Quantum energy of scalar vibrations on the body-centred cubic lattice at T = 1/4

The infinite body-centred cubic lattice has a site at each integer (r₁,r₂,r₃). Bonds join sites that differ by (1,0,0), (0,1,0), (0,0,1) or (1,1,1). Each site has one displacement u, with mass 1 and a pinning energy (1/2)u². Bonds have energy ½κ(u − u′)², with κ = 1 on every bond. With ħ and Boltzmann's constant 1, bound W, the excess of the quantum over the classical mean energy per mode.

Bounds are rounded outwards (lower ones down, upper ones up), and the gaps between them come from the printed numbers.

W is the mean of g = T(y coth y − 1), y = 2√x, over the eigenvalues x = ω² of D, the matrix of force constants. As a sum of 2Tx/(x + ν²) over Matsubara frequencies ν, g(x) has derivatives of alternating sign. The largest absolute row sum of D is 17, so x ≤ 17, and pinning gives x ≥ 1.

Summing the squares in a row of Dᵏ gives the diagonal of D²ᵏ.
D²: 9² + 8×1² = 89; D⁴: 89² + 8×18² + 6×4² + 12×2² + 8×1² = 10665; D⁶: 945² + 8×270² + 6×108² + 12×54² + 8×27² + 24×9² + 24×3² + 8×1² = 1589201; D⁸: 10665² + 8×3888² + 6×2088² + 12×1068² + 8×550² + 24×324² + 24×108² + 14×36² + 24×24² + 24×16² + 12×6² + 24×4² + 8×1² = 279778825.

For k = 0, 1, …, the moments mₖ = ⟨xᵏ⟩ begin 1, 9, 89, 945, 10665, 127089, 1589201, 20718441. The means of (17 − x)xᵏ begin 8, 64, 568, 5400, 54216, 571312. Those of (x − 1)xᵏ begin 8, 80, 856, 9720, 116424, 1462112, and with both factors 56, 504, 4832, 48816.

A Gauss, Radau or Lobatto rule replaces the spectrum by a few weighted nodes with the same moments up to order K, fixing none, one or both ends of x's range as nodes. The others are the roots of a polynomial that is orthogonal under the weight which vanishes at those ends. The rule integrates a Hermite interpolant of g, whose remainder has one sign, so rules with a node at 1 give lower bounds and the others upper bounds.
K = 1: Lobatto gives (1/2) g(1) + (1/2) g(17) ≈ 0.134 + 0.906, so W ≥ 1.040.
   Gauss gives g(9), so W ≤ 1.251.
K = 2: Radau gives (1/9) g(1) + (8/9) g(10) ≈ 0.030 + 1.183, so W ≥ 1.213.
   Radau gives (8/9) g(8) + (1/9) g(17) ≈ 1.0349 + 0.2013, so W ≤ 1.237.
K = 3: Lobatto gives (1/16) g(1) + (7/8) g(9) + (1/16) g(17) ≈ 0.01679 + 1.09377 + 0.11322, so W ≥ 1.2237.
   Gauss, from the roots of x² − 18x + 73, gives 0.5000 g(9 − 2√2) + 0.5000 g(9 + 2√2) ≈ 0.49613 + 0.73481, so W ≤ 1.2310.
K = 4: Radau, from the roots of 7x² − 145x + 701, gives (19/563) g(1) + 0.678156 g(7.68740) + 0.28810 g(13.027) ≈ 0.00907 + 0.77062 + 0.44789, so W ≥ 1.2275.
   Radau, from the roots of 7x² − 107x + 359, gives 0.288096 g(4.97311) + 0.678156 g(10.3126) + (19/563) g(17) ≈ 0.2493 + 0.9194 + 0.0611, so W ≤ 1.2298.
K = 5: Lobatto, from the roots of 7x² − 126x + 530, gives (19/822) g(1) + 0.476886 g((63 − √259)/7) + 0.4768856 g((63 + √259)/7) + (19/822) g(17) ≈ 0.006210 + 0.498055 + 0.682285 + 0.041873, so W ≥ 1.22842.
   Gauss, from the roots of x³ − 27x² + 216x − 486, gives 0.148148 g(9 − 3√3) + (19/27) g(9) + 0.148148 g(9 + 3√3) ≈ 0.107551 + 0.879643 + 0.242058, so W ≤ 1.22926.
K = 6: Radau, from the roots of 703x³ − 20878x² + 191143x − 531629, gives 0.0142766 g(1) + 0.248009 g(5.31290) + 0.632612 g(9.67774) + 0.105102 g(14.7078) ≈ 0.00384 + 0.22388 + 0.82585 + 0.17526, so W ≥ 1.22883.
   Radau, from the roots of 703x³ − 17084x² + 122851x − 244369, gives 0.105102 g(3.29221) + 0.63261 g(8.3223) + 0.2480095 g(12.68710) + 0.0142766 g(17) ≈ 0.069210 + 0.754354 + 0.379690 + 0.025863, so W ≤ 1.22912.

Gaps are relative to the last row's midpoint, W ≈ 1.23, and some odd K are skipped.
K | W ≥ | W ≤ | gap/W
6 | 1.22883 | 1.22912 | 0.024%
7 | 1.22893 | 1.22905 | 0.0098%
8 | 1.228983 | 1.229027 | 0.0036%
10 | 1.2290049 | 1.2290116 | 0.00054%
12 | 1.2290082 | 1.2290093 | 8.9×10⁻⁵%
These rules and 16 exact moments took 0.06 s. The Wigner–Kirkwood series begins 3 − 356/45 + 32 − 5056/35 ≈ −117.4, with growing terms. At K = 8, knowing only x ≤ 34 gives W ≤ 1.229040, and having no ceiling W ≤ 1.229050, which multiply the gap by 1.3 and 1.5. A floor of 0 in place of 1 gives W ≥ 1.228948, which multiplies it by 1.8.

The derivatives of √x and ln x alternate too, so the K = 12 rules put the zero-point energy per mode at 1.4788025 ≤ ⟨ω⟩/2 ≤ 1.4788089. Applied to T ln(2 sinh y), which includes the classical T ln(ω/T), they give the whole free energy per mode, 1.4787683 ≤ f ≤ 1.4787773.